Which parts of the repulsion open the window

Example 1: sulfur trioxide, in the valence orbitals of 6-31G

Sulfur trioxide (O₃S, SMILES O=S(=O)=O, with its heavy atoms numbered from the left). Its nuclei are fixed at these points, in Å:
O1 0 0 1.418
S 0 0 0
O3 −1.228 0 −0.709
O4 1.228 0 −0.709
We keep 24 electrons in 16 localized RHF/6-31G valence orbitals, freeze 16 core electrons and leave out everything beyond the span of the intrinsic atomic orbitals (built on a minimal ANO-RCC basis). Filled in Hartree–Fock: 1 = s(O1), 2 = px(O1), 3 = σ(O1–S), 4 = πy(O1–S), 5 = σ(S–O3), 6 = πy(S–O3), 7 = σ(S–O4), 8 = πy(S–O4), 9 = s(O3), 10 = p(O3), 11 = s(O4), 12 = p(O4). Empty: 13 = σ*(O1–S), 14 = py(O1) − py(S) + py(O3) + py(O4), 15 = σ*(S–O3), 16 = σ*(S–O4).

H is the Hamiltonian in these orbitals, defined by its integrals rounded to doubles, and E₀ is its lowest singlet energy, in this finite basis and not the continuum. Energies are in millihartree, measured from the Hartree–Fock energy, rounded to −621.55830 hartree. Hartree–Fock means the solution that our iterations reach, which need not be the lowest. Bounds are proved, rounding errors included, and other numbers are only computed. The bounds are rounded outwards, and the windows between them come from the printed numbers. A solve can stop short of its optimum, usually by under 0.1 millihartree, so two solves of the same program can differ slightly.

A lower bound L comes from a semidefinite program that writes H − L as a sum of squares, plus terms that vanish at this electron number and spin. The P, Q and G conditions supply the squares O†O in which O is a sum of terms a_p a_q (P), of terms a†_p a†_q (Q), or of terms a†_p a_q and a constant (G). The T2′ condition supplies (C + u)†(C + u) + (C + v)(C + v)†, whose three-body parts cancel. Here C is a sum of cubic terms a†_p a_q a_r, and u and v are sums of single annihilators. The T1 condition supplies C†C + CC† with C a sum of terms a_p a_q a_r. For a singlet, T1 and T2′ each split by the spin of C, into a doublet and a quartet part. The quartet part of T2′ has no u or v, so it is plain T2. The dual program minimizes the energy over one- and two-electron density matrices that give the vanishing terms a zero mean and no allowed square a negative one. No real state need have these relaxed density matrices. A square's mean is a quadratic form in its coefficients, so each condition says that this form's matrix has no negative eigenvalue. To write it, we normal-order the terms with respect to Hartree–Fock, and count distinct products of spin-orbital operators as orthonormal.

In the tables of lower bounds, each row adds its own conditions to P, Q and G. T2′ there means its doublet part. Some rows restrict the index triples pqr of C, but not u and v. Occupied means filled in Hartree–Fock. Before the bound comes the lowest eigenvalue of the added matrix at the relaxed density matrices of P, Q and G (in the last row, of T1 and the T2 quartet at those of T2′), in thousandths. A negative eigenvalue is a violation, and any above −0.05 is shown as 0. Upper bounds come from selected-CI trial states of up to about a million determinants. For each state we try two or more choices of orbitals and starting point, suggested by a rough solve with the whole T2′ doublet, and keep the most promising. The number in brackets after each upper bound is the state's second-order perturbation correction, which estimates how far the bound is from the truth, unless the search has missed a lower state. Where a second-order correction has too many terms to sum, we estimate it from a random sample of them.

Write H as its Hartree–Fock energy plus F + V, where F is the Fock operator and V the repulsion, both normal-ordered with respect to Hartree–Fock. Without V the lower bound would be exact: the orbital energies have a gap of 566, and for any chemical potential μ in that gap, F − μ(N̂ − N) is a sum of squares, where N̂ counts the electrons and N is their number. To see what makes it inexact we now alter H, and let E₀ be the lowest singlet energy of each altered Hamiltonian.

First we replace V by λV, to see how fast each window opens. Second order (MP2) gives E₀ ≈ −167.9 λ². From the second table on, the exponent is the power of λ that the window follows since the table before, wherever both windows exceed 0.02.

At λ = 0.3, second order gives −15.1, and E₀ ≤ −15.271 (0.00).
conditions | T2′ triples | lowest eigenvalue | E₀ ≥ | window
P, Q and G alone | 0 | – | −16.961 | 1.690
T2′ with p occupied | 3072 | −0.5 | −15.515 | 0.244
T2′ in full | 4096 | −1.1 | −15.282 | 0.011
T2′, T1 and the T2 quartet | – | 0 | −15.282 | 0.011

At λ = 0.6, second order gives −60.4, and E₀ ≤ −63.189 (0.00).
conditions | T2′ triples | lowest eigenvalue | E₀ ≥ | window | exponent
P, Q and G alone | 0 | – | −71.287 | 8.098 | 2.3
T2′ with p occupied | 3072 | −2.4 | −65.008 | 1.819 | 2.9
T2′ in full | 4096 | −5.1 | −63.369 | 0.180 | –
T2′, T1 and the T2 quartet | – | 0 | −63.369 | 0.180 | –

At λ = 0.75, second order gives −94.4, and E₀ ≤ −101.237 (0.00).
conditions | T2′ triples | lowest eigenvalue | E₀ ≥ | window | exponent
P, Q and G alone | 0 | – | −115.444 | 14.207 | 2.5
T2′ with p occupied | 3072 | −4.3 | −105.141 | 3.904 | 3.4
T2′ in full | 4096 | −8.9 | −101.748 | 0.511 | 4.7
T2′, T1 and the T2 quartet | – | 0 | −101.748 | 0.511 | 4.7

At λ = 1, second order gives −167.9, and E₀ ≤ −189.975 (0.00).
conditions | T2′ triples | lowest eigenvalue | E₀ ≥ | window | exponent
P, Q and G alone | 0 | – | −221.397 | 31.422 | 2.8
T2′ with p occupied | 3072 | −9.5 | −201.632 | 11.657 | 3.8
T2′ in full | 4096 | −20.2 | −192.137 | 2.162 | 5.0
T2′, T1 and the T2 quartet | – | 0 | −192.135 | 2.160 | 5.0

At λ = 1.2, second order gives −241.8, and E₀ ≤ −289.056 (−0.01).
conditions | T2′ triples | lowest eigenvalue | E₀ ≥ | window | exponent
P, Q and G alone | 0 | – | −343.819 | 54.763 | 3.0
T2′ with p occupied | 3072 | −16.0 | −314.060 | 25.004 | 4.2
T2′ in full | 4096 | −35.8 | −294.866 | 5.810 | 5.4
T2′, T1 and the T2 quartet | – | 0 | −294.866 | 5.810 | 5.4

Now we go back to the true F and V, but keep only some classes of V's terms. The class (pq|rs) holds the terms that move one electron from q to p and another from s to r, and their adjoints, where f is a filled orbital and e an empty one.
- (fe|fe): double excitations.
- (fe|ef): exchange between a hole and a particle.
- (ff|ee): attraction between a hole and a particle.
- (ff|ff): scattering of two holes.
- (ee|ee): scattering of two particles.
- (ff|fe): a hole making a particle–hole pair.
- (ee|fe): a particle making a particle–hole pair.
We start from all of them. Each round tries removing each class but the double excitations, and keeps the removal that leaves the narrowest T2′ window. We never keep the attraction without both kinds of scattering, which balance it. Before each result we give the first-order change in energy, from the previous trial state. The count of electrons is for the new trial state.

Round 1.
removed | first-order change | electrons in empty orbitals | E₀ ≤ | with P, Q and G, ≥ | window | lowest T2′ eigenvalue | with T2′, ≥ | window
(fe|ef) | −93.2 | 0.950 | −376.03 (−0.01) | −487.25 | 111.22 | −84.6 | −387.75 | 11.72
(ff|ee) | 257.9 | 0.049 | −86.48 (0.00) | −88.82 | 2.34 | −0.8 | −86.96 | 0.48
(ff|ff) and (ff|ee) | 172.5 | 0.074 | −105.27 (0.00) | −111.05 | 5.78 | −1.9 | −105.87 | 0.60
(ee|ee) and (ff|ee) | 192.0 | 0.065 | −98.75 (0.00) | −103.51 | 4.76 | −1.8 | −99.20 | 0.45
(ff|fe) | 53.5 | 0.194 | −171.13 (0.00) | −212.13 | 41.00 | −27.8 | −174.02 | 2.89
(ee|fe) | 5.9 | 0.267 | −190.68 (0.00) | −231.47 | 40.79 | −23.6 | −194.67 | 3.99
We remove (ee|ee) and (ff|ee).

Round 2.
removed | first-order change | electrons in empty orbitals | E₀ ≤ | with P, Q and G, ≥ | window | lowest T2′ eigenvalue | with T2′, ≥ | window
(fe|ef) | −24.4 | 0.120 | −132.74 (0.00) | −140.90 | 8.16 | −2.9 | −133.97 | 1.23
(ff|ff) | −20.1 | 0.110 | −125.76 (0.00) | −145.34 | 19.58 | −9.7 | −126.55 | 0.79
(ff|fe) | 8.9 | 0.057 | −94.95 (0.00) | −99.46 | 4.51 | −1.8 | −95.29 | 0.34
(ee|fe) | 1.3 | 0.063 | −98.42 (0.00) | −103.29 | 4.87 | −1.8 | −98.84 | 0.42
We remove (ff|fe).

Round 3.
removed | first-order change | electrons in empty orbitals | E₀ ≤ | with P, Q and G, ≥ | window | lowest T2′ eigenvalue | with T2′, ≥ | window
(fe|ef) | −21.8 | 0.098 | −124.19 (0.00) | −130.96 | 6.77 | −2.6 | −125.04 | 0.85
(ff|ff) | −18.0 | 0.090 | −118.26 (0.00) | −132.75 | 14.49 | −6.9 | −118.58 | 0.32
(ee|fe) | 1.6 | 0.055 | −94.16 (0.00) | −98.21 | 4.05 | −1.7 | −94.41 | 0.25
We remove (ee|fe).

Last, we sort V's terms by how local they are. Put each empty orbital with the filled orbital that it has the largest exchange integral with. That gives the domains {1}, {2}, {3, 13}, {4, 14}, {5, 15}, {6}, {7, 16}, {8}, {9}, {10}, {11} and {12}, each with one pair of electrons. We keep all of F. The only terms that the last row lacks are those that transfer two electrons between domains.
terms kept | first-order change | electrons in empty orbitals | E₀ ≤ | with P, Q and G, ≥ | window | lowest T2′ eigenvalue | with T2′, ≥ | window
all four indices in one domain | – | 0.054 | −39.31 (0.00) | −39.41 | 0.10 | −0.7 | −39.32 | 0.01
also those that leave each electron in its own domain | −0.5 | 0.083 | −57.96 (0.00) | −60.03 | 2.07 | −16.6 | −58.07 | 0.11
also those that swap electrons between two domains | 3.3 | 0.082 | −56.40 (0.00) | −59.41 | 3.01 | −13.7 | −56.52 | 0.12
also those that transfer one electron in all | −7.0 | 0.189 | −131.20 (0.00) | −168.50 | 37.30 | −27.7 | −133.73 | 2.53

Example 2: the anion C₂H₃O⁻ (SMILES [CH-]=CO) with its C2–C1–H4 angle at 180°, in the valence orbitals of 6-31G

The definitions and methods carry over from above, with every symbol now referring to this example.

The anion C₂H₃O⁻ (SMILES [CH-]=CO, with its heavy atoms numbered from the left), with its C2–C1–H4 angle set to 180°. Its nuclei are fixed at these points, in Å:
C1 1.158 −0.646 0
C2 −0.128 −0.433 0
O −0.918 0.872 0
H4 2.279 −0.831 0
H5 −0.887 −1.217 0
H6 −0.23 1.546 0
We keep 18 electrons in 15 localized RHF/6-31G valence orbitals, freeze 6 core electrons and leave out everything beyond the span of the intrinsic atomic orbitals (built on a minimal ANO-RCC basis). They are 9 filled and 6 empty valence.

Energies are in millihartree, measured from the Hartree–Fock energy, rounded to −152.09762 hartree.

In the tables of lower bounds, each row adds its own conditions to P, Q and G. Before the bound comes the lowest eigenvalue of the added matrix at the relaxed density matrices of P, Q and G, in thousandths.

Write H as its Hartree–Fock energy plus F + V, where F is the Fock operator and V the repulsion, both normal-ordered with respect to Hartree–Fock. Without V the lower bound would be exact: the orbital energies have a gap of 556, and for any chemical potential μ in that gap, F − μ(N̂ − N) is a sum of squares, where N̂ counts the electrons and N is their number.

First we replace V by λV, to see how fast each window opens. Second order (MP2) gives E₀ ≈ −137.9 λ².

At λ = 0.2, second order gives −5.5, and E₀ ≤ −5.690 (0.00).
conditions | T2′ triples | lowest eigenvalue | E₀ ≥ | window
P, Q and G alone | 0 | – | −6.783 | 1.093
T2 quartet | – | −0.2 | −6.066 | 0.376
T2′ with q and r occupied | 1215 | −0.4 | −5.947 | 0.257
T2′ in full | 3375 | −0.6 | −5.694 | 0.004

At λ = 0.6, second order gives −49.6, and E₀ ≤ −55.647 (0.00).
conditions | T2′ triples | lowest eigenvalue | E₀ ≥ | window | exponent
P, Q and G alone | 0 | – | −67.447 | 11.800 | 2.2
T2 quartet | – | −2.6 | −60.614 | 4.967 | 2.3
T2′ with q and r occupied | 1215 | −4.4 | −60.295 | 4.648 | 2.6
T2′ in full | 3375 | −7.5 | −55.773 | 0.126 | –

At λ = 0.8, second order gives −88.3, and E₀ ≤ −104.353 (0.00).
conditions | T2′ triples | lowest eigenvalue | E₀ ≥ | window | exponent
P, Q and G alone | 0 | – | −128.118 | 23.765 | 2.4
T2 quartet | – | −5.4 | −115.614 | 11.261 | 2.8
T2′ with q and r occupied | 1215 | −9.3 | −115.894 | 11.541 | 3.2
T2′ in full | 3375 | −15.7 | −104.843 | 0.490 | 4.7

At λ = 1, second order gives −137.9, and E₀ ≤ −173.906 (−0.01).
conditions | T2′ triples | lowest eigenvalue | E₀ ≥ | window | exponent
P, Q and G alone | 0 | – | −217.011 | 43.105 | 2.7
T2 quartet | – | −9.7 | −197.032 | 23.126 | 3.2
T2′ with q and r occupied | 1215 | −17.3 | −199.336 | 25.430 | 3.5
T2′ in full | 3375 | −29.0 | −175.463 | 1.557 | 5.2

At λ = 1.2, second order gives −198.6, and E₀ ≤ −271.144 (−0.03).
conditions | T2′ triples | lowest eigenvalue | E₀ ≥ | window | exponent
P, Q and G alone | 0 | – | −345.377 | 74.233 | 3.0
T2 quartet | – | −17.2 | −316.205 | 45.061 | 3.7
T2′ with q and r occupied | 1215 | −30.4 | −323.804 | 52.660 | 4.0
T2′ in full | 3375 | −52.2 | −275.706 | 4.562 | 5.9

Now we go back to the true F and V, but keep only some classes of V's terms.
We start from the double excitations alone. Each round tries adding each other class, and keeps the addition that leaves the narrowest T2′ window.

Round 1.
added | first-order change | electrons in empty orbitals | E₀ ≤ | with P, Q and G, ≥ | window | lowest T2′ eigenvalue | with T2′, ≥ | window
nothing, so (fe|fe) alone | – | 0.128 | −136.87 (0.00) | −164.52 | 27.65 | −14.3 | −136.90 | 0.03
(fe|ef) | 49.7 | 0.072 | −102.78 (0.00) | −121.82 | 19.04 | −8.8 | −102.89 | 0.11
(ff|ee), (ff|ff) and (ee|ee) | −68.9 | 0.610 | −288.53 (−0.01) | −387.31 | 98.78 | −92.0 | −291.44 | 2.91
(ff|ff) | 37.8 | 0.078 | −108.30 (0.00) | −116.10 | 7.80 | −3.0 | −108.91 | 0.61
(ee|ee) | 36.5 | 0.079 | −109.25 (0.00) | −116.76 | 7.51 | −2.9 | −109.93 | 0.68
(ff|fe) | 0.0 | 0.145 | −143.00 (0.00) | −184.25 | 41.25 | −19.7 | −143.52 | 0.52
(ee|fe) | 0.0 | 0.143 | −141.99 (0.00) | −182.90 | 40.91 | −21.4 | −142.45 | 0.46
We add (fe|ef).

Round 2.
added | first-order change | electrons in empty orbitals | E₀ ≤ | with P, Q and G, ≥ | window | lowest T2′ eigenvalue | with T2′, ≥ | window
(ff|ee), (ff|ff) and (ee|ee) | −38.1 | 0.205 | −167.52 (0.00) | −208.43 | 40.91 | −28.8 | −168.70 | 1.18
(ff|ff) | 22.1 | 0.048 | −85.16 (0.00) | −90.98 | 5.82 | −2.2 | −85.44 | 0.28
(ee|ee) | 20.8 | 0.049 | −86.01 (0.00) | −91.56 | 5.55 | −2.1 | −86.32 | 0.31
(ff|fe) | 0.0 | 0.077 | −105.34 (0.00) | −130.38 | 25.04 | −10.4 | −105.66 | 0.32
(ee|fe) | 0.0 | 0.076 | −104.90 (0.00) | −129.93 | 25.03 | −10.7 | −105.24 | 0.34
We add (ff|ff).

Round 3.
added | first-order change | electrons in empty orbitals | E₀ ≤ | with P, Q and G, ≥ | window | lowest T2′ eigenvalue | with T2′, ≥ | window
(ff|ee) and (ee|ee) | −40.3 | 0.205 | −167.52 (0.00) | −208.43 | 40.91 | −28.8 | −168.70 | 1.18
(ee|ee) | 13.5 | 0.036 | −73.71 (0.00) | −75.94 | 2.23 | −0.8 | −74.00 | 0.29
(ff|fe) | 0.0 | 0.051 | −86.59 (0.00) | −93.45 | 6.86 | −2.3 | −86.98 | 0.39
(ee|fe) | 0.0 | 0.050 | −86.40 (0.00) | −93.64 | 7.24 | −2.4 | −86.80 | 0.40
We add (ee|ee).

Round 4.
added | first-order change | electrons in empty orbitals | E₀ ≤ | with P, Q and G, ≥ | window | lowest T2′ eigenvalue | with T2′, ≥ | window
(ff|ee) | −39.7 | 0.205 | −167.52 (0.00) | −208.43 | 40.91 | −28.8 | −168.70 | 1.18
(ff|fe) | 0.0 | 0.037 | −74.67 (0.00) | −77.47 | 2.80 | −0.8 | −75.07 | 0.40
(ee|fe) | 0.0 | 0.037 | −74.52 (0.00) | −77.40 | 2.88 | −0.9 | −74.92 | 0.40
We add (ff|fe).